Is there a gap in a qubit chain with the moves 0001 ↔ 0010 and 0110 ↔ 1001?

Each site of an infinite chain has the states |0⟩, |1⟩, and H = Σhᵢ, where hᵢ acts on 4 consecutive sites as 2P₁ + P₂ + P₃, with orthogonal projectors on
P₁: 2|0001⟩ − |0010⟩
P₂: |0110⟩ − 2|1001⟩
P₃: the span of |0100⟩, |1000⟩, |1010⟩
Bound Δ, the infimum of the positive spectrum over all finite defects and domain walls between zero-energy states.

All bounds are rounded outwards (lower ones down, upper ones up). The percentage width comes from the printed bounds, as does the percentage after “at least”, which is rounded down.

The moves conserve the count N(1). Up to period 3, the repeating patterns on which no term acts are 0 and 1.

Upper bounds. H maps a finite defect in such patterns only to other shapes and positions of it, and any positive level among these is at least Δ. A search of hundreds of defects for low levels gave these examples:
- …111 0100 111…, …111 00110 111… and …111 011010 111… form a closed class, which stays in place. On it 5H = [[14,−2,0], [−2,5,−2], [0,−2,6]]. Here the lowest level is at most 0.6402, a root of 25x³ − 125x² + 176x − 68.
- …111 000 111…, …111 0010 111…, …111 01100 111… and …111 010110 111… form a closed class, which stays in place. On it 5H = [[13,−4,0,0], [−4,6,−2,0], [0,−2,5,−2], [0,0,−2,6]]. Here the lowest level is at most 0.4421, a root of 25x³ − 125x² + 168x − 52.
- …111 0011100 111… belongs to a closed class of 7 shapes, which stays in place. Here the lowest level is at most 0.398907.

On 5 sites, h₁+h₂ splits the strings on which it acts into connected classes:
00001 00010 00100: [[8,−4,0], [−4,10,−4], [0,−4,7]]/5, characteristic polynomial 25x³ − 125x² + 174x − 64, eigenvalues 0.585, 1.50, 2.91
00011 00101: [[8,−4], [−4,2]]/5, eigenvalues 0, 2
00110 01001: [[1,−2], [−2,9]]/5, characteristic polynomial 5x² − 10x + 1, eigenvalues (5 − 2√5)/5, (5 + 2√5)/5
01000 (and 1 more with this spectrum): 2
01010 (and 4 more with this spectrum): 1
01100 10001 10010: [[1,0,−2], [0,13,−4], [−2,−4,6]]/5, characteristic polynomial (x − 1)(25x² − 75x + 2), eigenvalues (15 − √217)/10, 1, (15 + √217)/10
01101 10011 (and 1 more with this spectrum): [[1,−2], [−2,4]]/5, eigenvalues 0, 1

On 7 sites, h₁+h₂+h₃+h₄ has these lowest classes:
0001110 0010110 0011001 0100011 0100101: [[8,−4,0,0,0], [−4,3,−2,0,0], [0,−2,5,0,−2], [0,0,0,18,−4], [0,0,−2,−4,11]]/5, characteristic polynomial 625x⁵ − 5625x⁴ + 17525x³ − 22575x² + 10146x − 176, eigenvalues 0.0181, 0.958, 1.94, 2.11, …
0011011 0100111: [[1,−2], [−2,9]]/5, characteristic polynomial 5x² − 10x + 1, eigenvalues (5 − 2√5)/5, (5 + 2√5)/5
0101100 0110001 0110010 1000011 1000101 1000110 1001001 1001010: [[1,0,−2,0,0,0,0,0], [0,14,−4,0,0,0,−2,0], [−2,−4,7,0,0,0,0,−2], [0,0,0,13,−4,0,0,0], [0,0,0,−4,15,0,−4,0], [0,0,0,0,0,14,−2,−4], [0,−2,0,0,−4,−2,15,0], [0,0,−2,0,0,−4,0,11]]/5, eigenvalues 0.0450, 1.00, 1.68, 1.79, …
0101101 0110011 1000111 1001011: [[1,−2,0,0], [−2,5,0,−2], [0,0,13,−4], [0,−2,−4,6]]/5, characteristic polynomial 125x⁴ − 625x³ + 865x² − 335x + 2, eigenvalues 0.00606, 0.647, 1.37, 2.98
1101100 1110001 1110010: [[1,0,−2], [0,13,−4], [−2,−4,6]]/5, characteristic polynomial (x − 1)(25x² − 75x + 2), eigenvalues (15 − √217)/10, 1, (15 + √217)/10

A short certificate, checked exactly, is M = 0.23{h₂,h₃} + 0.48{h₃,h₄} + 0.25{h₄,h₅} + 0.04{h₅,h₆} + 0.22{h₁,h₃} + 0.2{h₂,h₄} + 0.21{h₃,h₅} + 0.37{h₄,h₆} + 0.4{h₁,h₄} + 0.35{h₂,h₅} + 0.25{h₃,h₆} + {h₁,h₅} + {h₁,h₆} + ΣᵢΣ_P aᵢ(P) g(P) Pᵢ ≥ 0, where h = Σg(P) P:
projector | g | a₁, a₂, a₃, a₄, a₅, a₆ | g − Σa
P₁ | 2 | 0.2, 0.15, 0.43, 0.65, 0.3, 0.1 | 0.17
P₂ | 1 | 0.08, 0.06, 0.12, 0.23, 0.18, 0.16 | 0.17
P₃ | 1 | 0.17, 0.24, 0.2, 0.1, 0.05, 0.07 | 0.17
The anticommutators have total weight 1 at each distance up to 5, as in H², and farther terms commute and have products ≥ 0. So the translates of M add up to at most H² − 0.17H, and Δ ≥ 0.17.

Lower bounds. Let εₘ be the least nonzero level of m consecutive terms with open ends. Terms more than 3 apart commute, so their products are ≥ 0, and ‖h‖ ≤ 2. Squaring the block and adding its translates, as Knabe did, then gives Δ ≥ (mεₘ − 3² × 2)/(m − 3), which no length below makes positive. More flexibly, a semidefinite program makes Σᵢⱼhᵢhⱼ/(m − |i − j|) − γΣhᵢ/m + Y⊗1 − 1⊗Y ≥ 0 on the block, where Y acts on the excited states of m − 1 terms, within each class of strings that they connect. Over all translates Y cancels and only distant products are missing, so H² ≥ γH and Δ ≥ γ.
m | largest matrix | εₘ ≥ | in the class of | unknowns in Y | γ | seconds
4 | 9 | 0.00606 | 0101101 | 82 | 0.132 | 0.1
5 | 14 | 0.00606 | 01011011 | 246 | 0.172 | 0.3
6 | 28 | 0.00506 | 010110110 | 749 | 0.359 | 0.7
7 | 48 | 0.00506 | 0101101101 | 2328 | 0.3944 | 3
8 | 90 | 0.00506 | 01011011011 | 7459 | 0.398906 | 35
9 | 165 | 0.00506 | 010110110111 | – | not run | 0.3

What mattered at m = 6. Each version of that inequality is limited by a worst block state (uncertified), whose products at distance 0, 1, … add up to about the best γ, in units of its energy. With Y = 0 it has 63, 33, 4, ≈0, ≈0, <1% of its energy on successive terms, whereas Y forces equal shares.
version | % of its energy in the leading parts of h | products by distance | γ
Y = 0 | P₃: 46, P₁: 33, P₂: 21 | 1.328, −1.495, −0.101, −0.011, ≈0, ≈0 | none
no products beyond distance 3 | P₃: 51, P₂: 47, P₁: 2 | 1.018, −0.071, −0.382, −0.375 | 0.189
full | P₂: 56, P₃: 42, P₁: 2 | 1.017, −0.063, −0.233, −0.365, ≈0, 0.005 | 0.359

So 0.398906 ≤ Δ ≤ 0.398907, a width of under 0.001% of the upper bound. The level ε₉ ≤ 0.00507, with 66, 31, 3, ≈0, ≈0, <1, ≈0, ≈0, ≈0% of its energy on successive terms, lies at least 98% below Δ: the ends put it inside the bulk gap.